Ground-state phase diagram of the hard-core lattice gas on the star lattice

The infinite star lattice has sites (0,−5), (−5,0), (5,0), (3,1), (1,3), (0,5), repeated with periods (4,4) and (−4,8), with metric R² = x² + xy + y². Each site has an occupation n = 0 or 1, and H = Σ V nᵢnⱼ − Σ μ nᵢ, counting each pair once, with couplings labelled by symmetry class. No two particles may form a pair of class 1, 2 or 3.

class | R² | example | pairs per site
1 | 3 | (5,0) to (3,1) | 1
2 | 4 | (3,1) to (1,3) | 1/2
3 | 13 | (5,0) to (1,3) | 2
4 | 25 | (5,0) to (0,5) | 1
6 | 28 | (5,0) to (−1,4) | 1

Bound the ground-state energy per site, E₀, for all real V₄, V₆ and μ.

With spatial averages θ = ⟨n⟩ and P = ⟨nᵢnⱼ⟩, the energy per site is E = −μθ + V₄P₄ + V₆P₆. An inequality that holds in every state of a small cluster can be averaged over all the cluster's symmetry images. That makes it a linear constraint on these moments in any configuration, periodic or not. Below, a, b, c, … are the values on a cluster's sites, in order, and brackets give the classes of their pairs.

On the right triangle a (4,−1), b (5,0), c (0,5) [ab excluded; bc in class 4; ac in 6], the integer N = a+b−c has ⟨N⟩ = θ and ⟨N²⟩ = 3θ − 2P₄ − 2P₆, so N(N−1) ≥ 0 gives L₁ = θ − P₄ − P₆ ≥ 0.
On the 6-site cluster a (4,−1), b (5,0), c (3,1), d (1,3), e (−1,4), f (0,5) [ab, ac, ad, bc, bd, cd, ce, cf, de, df, ef excluded; ae, bf in 4; af, be in 6], N = a+b+c+d+e+f has ⟨N⟩ = 6θ and ⟨N²⟩ = 6θ + 4P₄ + 4P₆, so (N−1)(N−2) ≥ 0 gives L₂ = 1 − 6θ + 2P₄ + 2P₆ ≥ 0.
On a (1,−4), b (3,−4), c (−3,−1), d (4,−1), e (−5,0), f (5,0), g (−4,1), k (3,1), l (−4,3), m (1,3), o (−3,4), p (−1,4), r (−5,5), s (0,5), add these lines, whose means follow the arrows:
  a + b + c + d − (g + k + o + p) → 0
  −(co + dp + lm) → −3P₄
  −(ae + bf + cr + ds + ls + mr) → −6P₆
  gp + ko − (ad + bc) → 0, in a further class 5, with R² = 27
  ep + fo − (af + be) → 0, in a further class 8, with R² = 48
  gk − cd → 0, in a further class 9, with R² = 49
Over 218 allowed states the least sum is −1, so L₃ = 1 − 3P₄ − 6P₆ ≥ 0.

These, with the obvious P₄ ≥ 0 and P₆ ≥ 0, enclose a polytope with 6 vertices. As E is linear, its least value at a vertex bounds E₀ from below.

vertex | k with Lₖ = 0 | θ | P₄ | P₆ | E
I | 2 | 1/6 | 0 | 0 | −μ/6
II | 1 | 0 | 0 | 0 | 0
III | 1, 3 | 1/6 | 0 | 1/6 | (V₆ − μ)/6
IV | 2, 3 | 2/9 | 0 | 1/6 | (3V₆ − 4μ)/18
V | 1, 2 | 1/4 | 1/4 | 0 | (V₄ − μ)/4
VI | 1, 2, 3 | 1/4 | 1/6 | 1/12 | (2V₄ + V₆ − 3μ)/12

Periodic structures realize these:
I: particles only where x + 2y ≡ 4 mod 6 (6-site cell).
II: the empty lattice.
III: particles only where x − y ≡ 2 mod 8 (12-site cell).
IV: particles only where 8x + y ≡ 1, 11 mod 18 (18-site cell).
V: particles only at (−1,−3), (4,−3), (7,0), (−4,3), (1,3), (1,8), with periods (8,8), (−8,16) (24-site cell).
VI: particles only where 4x − y ≡ 1, 5, 19, 23, 28, 44 mod 48 (24-site cell).

As all 6 are realized, the bound is always exact. A realized vertex is a ground state wherever no adjacent vertex (in brackets) is lower:
I: μ ≥ 0 (II), 3V₆ ≥ μ (IV), 3V₄ ≥ μ (V).
II: μ ≤ 0 (I), V₆ ≥ μ (III), V₄ ≥ μ (V).
III: μ ≥ V₆ (II), μ ≤ 0 (IV), 2V₄ ≥ V₆ + μ (VI).
IV: μ ≥ 3V₆ (I), μ ≥ 0 (III), 6V₄ ≥ 3V₆ + μ (VI).
V: μ ≥ 3V₄ (I), μ ≥ V₄ (II), V₆ ≥ V₄ (VI).
VI: V₆ + μ ≥ 2V₄ (III), 3V₆ + μ ≥ 6V₄ (IV), V₄ ≥ V₆ (V).

The last table starts from the box in which each moment has its own range, and admits the Lₖ by cluster size. It counts the region's vertices and those that a structure realizes. The searches whose results were kept took 0.04 s, with candidate clusters and inequalities already listed.

inequalities | vertices | realized | relative volume
none | 8 | 1 | 622
up to 3 sites | 4 | 1 | 104
up to 6 sites | 4 | 3 | 1.08
up to 14 sites | 6 | 6 | 1.00